Low levels of a cored Dehnen halo, bounded by tangent power laws

In the continuum in three dimensions, H = −½∇² + V(r) (ħ = 1, unit mass), with V(r) = −3(1 + 2r)/(1 + r)². A level (n,ℓ) has n radial nodes and angular momentum ℓ. Bound (0,0), (0,1), (1,0), (1,1), (0,3), (2,0), (1,2), (2,1) and (3,0), with errors relative to each level's binding energy.

Bounds are rounded outwards (lower ones down, upper ones up). Errors and gaps come from the printed numbers.

Here V′ = 6r/(1 + r)³ is positive, and V″ = −6(2r − 1)/(1 + r)⁴. If V is a convex function of h(r), each tangent c + a h lies below V and bounds every level from below, by min–max. Concavity gives upper bounds. Any contact radius t is valid. The tables round the best t, and give the tangent's a and c, the level in the potential a h, and the bound that results. Errors are measured from the middle of the node count's intervals, in the last table.

For h = −1/r, rV″ + 2V′ = 18r/(1 + r)⁴ is positive, so V is convex in h. Then a = 6t³/(1 + t)³ and c = −3(1 + 3t)/(1 + t)³. The Coulomb levels give E ≥ c − 0.5a²/N², with N = n + ℓ + 1. This is best where t³V′ = 6t⁴/(1 + t)³ equals N².
level | N | t | a | c | level of a h | lower | error
(0,0) | 1 | 1.12 | 0.8847 | −1.373 | −0.391 | −1.77 | 13%
(0,1) | 2 | 2.1 | 1.8652 | −0.7351 | −0.4349 | −1.170 | 7.9%
(1,0) | 2 | 2.1 | 1.8652 | −0.7351 | −0.4349 | −1.170 | 29%
(1,1) | 3 | 3.3 | 2.712 | −0.4113 | −0.4086 | −0.820 | 19%
(0,3) | 4 | 4.7 | 3.364 | −0.2446 | −0.3536 | −0.599 | 3.8%
(2,0) | 3 | 3.3 | 2.712 | −0.4113 | −0.4086 | −0.820 | 37%
(1,2) | 4 | 4.7 | 3.364 | −0.2446 | −0.3536 | −0.599 | 13%
(2,1) | 4 | 4.7 | 3.364 | −0.2446 | −0.3536 | −0.599 | 25%
(3,0) | 4 | 4.7 | 3.364 | −0.2446 | −0.3536 | −0.599 | 41%

For h = r², rV″ − V′ = −18r²/(1 + r)⁴ is negative, so V is concave in h. Then a = 3/(1 + t)³ and c = −3(1 + 3t + 3t²)/(1 + t)³. The oscillator gives E ≤ c + M√(0.5a), with M = 4n + 2ℓ + 3. This is best where t³V′ = 6t⁴/(1 + t)³ equals 0.25M².
level | M | t | a | c | level of a h | upper | error
(0,0) | 3 | 1.6 | 0.1707 | −2.301 | 0.876 | −1.42 | 9.4%
(0,1) | 5 | 2.7 | 0.05923 | −1.834 | 0.860 | −0.97 | 11%
(1,0) | 7 | 4 | 0.02400 | −1.4640 | 0.7668 | −0.697 | 23%
(1,1) | 9 | 5.5 | 0.010924 | −1.1825 | 0.6651 | −0.517 | 25%
(0,3) | 9 | 5.5 | 0.010924 | −1.1825 | 0.6651 | −0.517 | 10%
(2,0) | 11 | 7.4 | 0.005062 | −0.9489 | 0.5534 | −0.395 | 34%
(1,2) | 11 | 7.4 | 0.005062 | −0.9489 | 0.5534 | −0.395 | 26%
(2,1) | 13 | 9.5 | 0.002592 | −0.7781 | 0.4680 | −0.310 | 35%
(3,0) | 15 | 11.9 | 0.0013975 | −0.6450 | 0.3965 | −0.248 | 42%

A validated node count gives the true levels. They are shown with the gap between the best bounds above, the uncertified mean radius, and the local power 1 + rV″/V′ there:
level | E between | envelope gap | ⟨r⟩ | power
(0,0) | −1.567 and −1.566 | 22% | 1.56 | 0.17
(0,1) | −1.0845 and −1.0844 | 18% | 2.62 | −0.17
(1,0) | −0.9061 and −0.9060 | 52% | 3.62 | −0.35
(1,1) | −0.6908 and −0.6907 | 44% | 4.96 | −0.50
(0,3) | −0.5772 and −0.5771 | 14% | 5.35 | −0.53
(2,0) | −0.5980 and −0.5979 | 71% | 6.16 | −0.58
(1,2) | −0.5311 and −0.5310 | 38% | 6.55 | −0.60
(2,1) | −0.4805 and −0.4804 | 60% | 7.80 | −0.66
(3,0) | −0.4257 and −0.4256 | 82% | 9.19 | −0.71

Of the eight steps between these levels in order of energy, the envelopes prove (0,0) < (0,1). Convexity in −1/r itself (Baumgartner–Grosse–Martin) puts (1,0) above (0,1), (2,0) above (1,1), (1,2) above (0,3), (2,1) above (1,2) and (3,0) above (2,1), in fact by 0.18, 0.093, 0.046, 0.051 and 0.055. Concavity in r² puts (1,1) below (0,3) and (2,0) below (1,2), in fact by 0.11 and 0.067.